Weighted clusters for the spin-1/2 ring-exchange model on a modulated simple cubic lattice, J = (0.5, 0.3, 1, 1), K = 0.05

Spins 1/2 sit on an infinite simple cubic lattice with a periodic pattern of couplings. Its 3D cell has eight sites (A1 to A4, B1 to B4), and A3(1,0,1) is A3 shifted by (1,0,1) cells. Each cell's 24 bonds form four symmetry classes:
class 1, J₁ = 0.5: A1–A3(1,0,1), A1–A4(0,−1,0), A2–A3(1,1,0), A2–A4(0,0,−1) (making squares)
class 2, J₂ = 0.3: A1–B2, A1–B2(1,0,0), A2–B3, A2–B3(1,0,0), A3–B4, A3–B4(−1,0,0), A4–B1, A4–B1(−1,0,0) (making chains)
class 3, J₃ = 1: A1–B1, A1–B4, A2–B1, A2–B4, A3–B2, A3–B3, A4–B2, A4–B3 (making squares)
class 4, J₄ = 1: B1–B2(1,1,0), B1–B3(1,0,1), B2–B4(0,0,1), B3–B4(0,1,0) (making squares)
H = Σ J Sᵢ·Sⱼ + K Σ R counts each bond once, with K = 0.05 and ħ = 1. Each cell has a term R on the rings A1–A3(1,0,1)–B3(1,0,1)–B1, A1–A4(0,−1,0)–B3(0,−1,0)–B4, A2–A3(1,1,0)–B2(1,1,0)–B1 and A2–A4(0,0,−1)–B2(0,0,−1)–B4. It is the cyclic permutation of the four spins plus its inverse. Bound the ground-state energy per site, e.

Bounds are rounded outwards (lower ones down, upper ones up). Gaps and percentages come from the printed numbers.

Let c₁, c₂, c₃, c₄ be the means of ⟨S·S⟩ over each class and r that of ⟨R⟩ over the rings. Then e = 0.25 c₁ + 0.3 c₂ + c₃ + 0.5 c₄ + 0.025 r. One bond has S·S = −3/4, 1/4 at total spin 0, 1, with levels −0.375, 0.125 in class 1; −0.225, 0.075 in class 2; −0.75, 0.25 in classes 3 and 4. R lies between −2 and 2. Term by term, e ≥ −(1/2) × 0.375 − 0.225 − (3/2) × 0.75 − (1/2) × 0.1 = −1.5875.

Any state bounds e from above. These repeat a unit along the given cell vectors, perhaps with commuting or disjoint gates on top, so that interval arithmetic can evaluate them on the infinite lattice.
optimized unit | repeated by | e ≤
16 unentangled spins | (1,1,1) (1,0,0) (0,1,−1) | −0.5125 + 10⁻⁶
one 16-site cluster | (1,1,1) (1,0,0) (0,1,−1) | −0.6049
one 16-site cluster joined by four 4-site gates | (1,1,1) (1,0,0) (0,1,−1) | −0.6330

For Anderson's cluster bound, spread one cell's total couplings, 2 for c₁, 2.4 for c₂, 8 for c₃, 4 for c₄ and 0.2 for r, over the matching terms in a cluster, to make an operator W. Averaged over its symmetry copies, ⟨W⟩ = 8e in the ground state, so e ≥ λ/8 for its lowest eigenvalue λ. The weights can be tuned, and other terms added with weights that cancel over equivalent places, since neither changes that average. These are five of 38 clusters tried with tuned weights, each the best trade-off of bound and simplicity in its size range, except IV, picked as a weaker contrast:
I, a class-3 bond with six of its ten neighbours: A1, B1, A2, B4, A3(1,0,1), B3(1,0,1), A4, A4(1,0,0)
II, B1 with its six neighbours and three further sites: B1, A1, A2, B4, A4, A4(1,0,0), B2(1,1,0), B3(1,0,1), A3(1,1,0), A3(1,0,1)
III, a class-3 square with nine of its 16 neighbours: A1, B1, A2, B4, A3(1,0,1), B3(1,0,1), A3(1,1,0), B2(1,1,0), A4(0,−1,0), B3(0,−1,0), A4(0,0,−1), A4, A4(1,0,0)
IV, B1 with its six neighbours and six further sites: B1, A1, A2, A4, A4(1,0,0), B2(1,1,0), B3(1,0,1), A3(1,1,0), A3(1,0,1), A1(0,1,0), A2(0,0,1), A1(1,1,0), A2(1,0,1)
V, a class-3 square with twelve of its 16 neighbours: A1, B1, A2, B4, A4(0,−1,0), A4(0,0,−1), A3(1,1,0), A3(1,0,1), B2(0,0,−1), B3(0,−1,0), B2(1,1,0), B3(1,0,1), A3, A4, A3(1,0,0), A4(1,0,0)

The table has certified lower bounds on e, with the number of free weights in brackets. The gap is from a row's best bound to the best trial state's energy, relative to 0.6393, that state's depth below the infinite-temperature energy 0.00625.
cluster | sites | bonds by class | equal weights | tuned weights | added pair terms | added four-site terms | gap | seconds
I | 8 | 1+2+5+1 | −0.8127 | −0.7605 (4) | −0.7557 (6) | −0.7549 (16) | 19% | 0.2
II | 10 | 2+2+6+2 | −0.7657 | −0.7130 (2) | −0.7129 (3) | none free | 12% | 0.3
III | 13 | 4+2+7+3 | −0.7788 | −0.6974 (13) | −0.6919 (42) | not run | 9.2% | 11
IV | 13 | 6+6+4+2 | −0.7921 | −0.7202 (3) | −0.7155 (8) | not run | 13% | 0.9
V | 16 | 4+4+8+4 | −0.7597 | −0.6853 (1) | −0.6849 (3) | not run | 8.1% | 9
On V, tuned weights close 59% of the gap from −0.7597 and added pair terms 0.32%. The 10 sites of II beat the 13 of IV by 0.0026.

Number the sites of V from 1 to 16. Each row's terms share its weight evenly.
for | terms | equal weight | mean in a ground state of that W | tuned weight
c₁ | 1–5, 1–8, 3–6, 3–7 | 2 | −0.256 | 2
c₂ | 2–14, 2–16, 4–13, 4–15 | 2.4 | −0.303 | 2.4
c₃ | 1–2, 1–4, 2–3, 3–4 | 4 | −0.343 | 7.3
c₃ | 5–10, 6–9, 7–11, 8–12 | 4 | −0.628 | 0.7
c₄ | 2–11, 2–12, 4–9, 4–10 | 4 | −0.264 | 4
r | 1–5–10–4, 1–8–12–2, 3–6–9–4, 3–7–11–2 | 0.2 | 0.518 | 0.2
Equal weights let c₃ be −0.628 on 5–10 but −0.343 on the equivalent 1–2. Tuning gives these two terms the weights 0.18 and 1.8, and both means become −0.375 in a mixture of the tuned W's lowest states. For total Sᶻ = 0, 1, 2, 3, 4, W's lowest levels are −5.4817, −5.4817, −5.4817, −5.3186, −5.0866, and no other sector goes below the least of them. With these rounded weights, interval Cholesky factorization proves W ≥ −5.4818, so e ≥ −0.6853.

That optimum still tells apart operators that the lattice makes equivalent. Added terms equalize the set below, the best of up to four tried, using one of the two further free weights.
added terms | mean beforehand | weight
S·S on 1–3 | 0.237 | −0.365
S·S on 13–14, 15–16 | 0.245 | 0.365
The six earlier weights are now 2, 2.4, 7.329, 0.671, 4, 0.2. With this rounding, W ≥ −5.4798, so e ≥ −0.6850, a gain of 0.0003. The table's −0.6849 comes from a separate certificate, with all three free weights tuned to seven decimals.

The best lower bound is the table's entry for V with added pair terms, whose certificate isn't printed. So −0.6849 ≤ e ≤ −0.6330, which is 0.1205 to 0.1724 below the unentangled state's −0.5125. Diagonalizing 16 sites with periods (1,1,−1) (1,0,1) (0,1,0) gives an uncertified −0.5619, which the upper bound rules out for the infinite lattice.
uncertified mean | optimum of cluster V | best trial state | difference × coefficient in e
c₁ | −0.3116 | −0.2696 | 0.0105
c₂ | −0.2604 | −0.2024 | 0.0174
c₃ | −0.3755 | −0.3567 | 0.0188
c₄ | −0.3171 | −0.3050 | 0.0061
r | 0.2084 | 0.1728 | −0.0009
The last column adds up to 0.0519, which is cluster V's gap.

Retuning cluster III, without added terms, at other values of K gives these bounds, beside some of its uncertified means:
K | e ≥ | r
−0.55 | −0.8972 | 1.05
−0.35 | −0.8035 | 0.81
−0.15 | −0.7358 | 0.54
0.25 | −0.7025 | −0.39
0.45 | −0.7817 | −1.10
0.85 | −1.0389 | −1.37
Used as a trial state at another K, the original ground state has energy e + (0.5 r)(K − 0.05), which can't be below that row's bound. Since e ≤ −0.6330, K = 0.25 gives r ≥ (−0.7025 + 0.6330)/0.1 ≥ −0.695 and K = −0.35 gives r ≤ (−0.8035 + 0.6330)/(−0.2) ≤ 0.853.